An organic radical with 8 nuclei, in a field

An electron spin 1/2 has H = 100 Sᶻ + Σ A S·I (model values, MHz) with 1 × ¹³C (I = 1/2, A = 50), 6 × ²H (I = 1, A = 15) and 1 × ¹⁹F (I = 1/2, A = −10). Bound the lowest energy E at M = Sᶻ + Σ Iᶻ = −9/2, 1/2 and 7/2.

Bounds are rounded outwards (lower ones down, upper ones up), and the pieces' minima and the coefficients in Hψ/ψ are rounded down. Gains and percentages come from the printed bounds.

A star of bonds has no sign problem, so by Perron–Frobenius each group's total spin K is maximal in the lowest state, K = (1/2, 6, 1/2). Give each a piece A S·K + βSᶻ − μm, with m = Sᶻ + Kᶻ. These sum to H − μM if Σβ = 100 + 2μ, and then E ≥ μM + the sum of their minima. Their lower Breit–Rabi levels are −A/4 − μm − ½√(A²(K+½)² + 2Aβm + β²), or AK/2 ± β/2 − μm in the stretched states m = ±(K+½). With μ = 0, β = (90, 10, 0) gives E ≥ −63.979 − 56.798 − 2.500 = −123.277 at every M.

Barta's bound is E ≥ min Hψ/ψ for any ψ > 0, with the off-diagonal elements made negative. View a group as 2K qubits with n up, and take ψ = Π zⁿ. To the diagonal energy, flip-flops add −Σ|A|z(2K − n)/2 with the electron up, and −Σ|A|n/(2z) with it down.

M = −9/2. The basis state Sᶻ = −1/2, Kᶻ = (1/2, −4, −1/2) gives E ≤ −(100 + 50×1/2 − 15×4 + 10×1/2)/2 = −35. With μ = −8 the minima are:
  A = 50, β = 11, at m = 0: −12.5 − ½√(50² + 11²) ≥ −38.098
  A = 15, β = 84, at m = −9/2: −3.75 − 36 − ½√(97.5² − 11340 + 84²) ≥ −75.883
  A = −10, β = −11, at m = −1 (stretched): −2.5 + 5.5 − 8 ≥ −5.000
So E ≥ −38.098 − 75.883 − 5.000 + 36 = −82.981. With z = (1.3, 0.56, 1), Hψ/ψ is at least:
  electron up, Σn = 2: −92.9 + 57.5n₁ + 11.7n₂, least at (0, 1, 1): −81.2
  electron down, Σn = 3: 5 − 44.231n₁ − 20.893n₂, least at (1, 2, 0): −81.017
So E ≥ −81.2 by Barta. Diagonalizing 8 states certifies [−64.977, −64.976], with ⟨Kᶻ⟩ ≈ (0.10, −3.94, −0.47).

M = 1/2. The basis state Sᶻ = −1/2, Kᶻ = (1/2, 1, −1/2) gives E ≤ −(100 + 50×1/2 + 15×1 + 10×1/2)/2 = −72.5. With μ = −4 the minima are:
  A = 50, β = 36, at m = 0: −12.5 − ½√(50² + 36²) ≥ −43.306
  A = 15, β = 62, at m = 1/2: −3.75 + 2 − ½√(97.5² + 930 + 62²) ≥ −61.500
  A = −10, β = −6, at m = −1 (stretched): −2.5 + 3 − 4 ≥ −3.500
So E ≥ −43.306 − 61.500 − 3.500 − 2 = −110.306. With z = (2, 2.1, 1), Hψ/ψ is at least:
  electron up, Σn = 7: −249 + 75n₁ + 23.25n₂, least at (0, 6, 1): −109.5
  electron down, Σn = 8: 5 − 37.5n₁ − 11.072n₂, least at (1, 7, 0): −110.004
So E ≥ −110.004 by Barta. Diagonalizing 8 states certifies [−94.9219, −94.9218], with ⟨Kᶻ⟩ ≈ (0.33, 0.99, −0.47).

M = 7/2. The basis state Sᶻ = −1/2, Kᶻ = (1/2, 4, −1/2) gives E ≤ −(100 + 50×1/2 + 15×4 + 10×1/2)/2 = −95. With μ = −2.4 the minima are:
  A = 50, β = 59, at m = 0: −12.5 − ½√(50² + 59²) ≥ −51.169
  A = 15, β = 40.2, at m = 7/2: −3.75 + 8.4 − ½√(97.5² + 4221 + 40.2²) ≥ −57.285
  A = −10, β = −4, at m = −1 (stretched): −2.5 + 2 − 2.4 ≥ −2.900
So E ≥ −51.169 − 57.285 − 2.900 − 8.4 = −119.754. With z = (2.68, 4.89, 1), Hψ/ψ is at least:
  electron up, Σn = 10: −517.1 + 92n₁ + 44.175n₂, least at (0, 9, 1): −119.525
  electron down, Σn = 11: 5 − 34.329n₁ − 9.034n₂, least at (1, 10, 0): −119.669
So E ≥ −119.669 by Barta. Diagonalizing 8 states certifies [−108.3191, −108.3190], with ⟨Kᶻ⟩ ≈ (0.43, 3.98, −0.48).

Each bound's distance from the upper end of E's enclosure, relative to that end's gain below the basis state. The last two bounds optimize a log ψ that is quadratic in the n's:
M | gain | pieces | Barta | quadratic, lower | quadratic, upper
−9/2 | 29.976 | 60% | 54% | −65.027 (0.17%) | −64.975 (<0.01%)
1/2 | 22.4218 | 69% | 67% | −95.12 (0.88%) | −94.9168 (0.022%)
7/2 | 13.319 | 86% | 85% | −108.60 (2.1%) | −108.3104 (0.065%)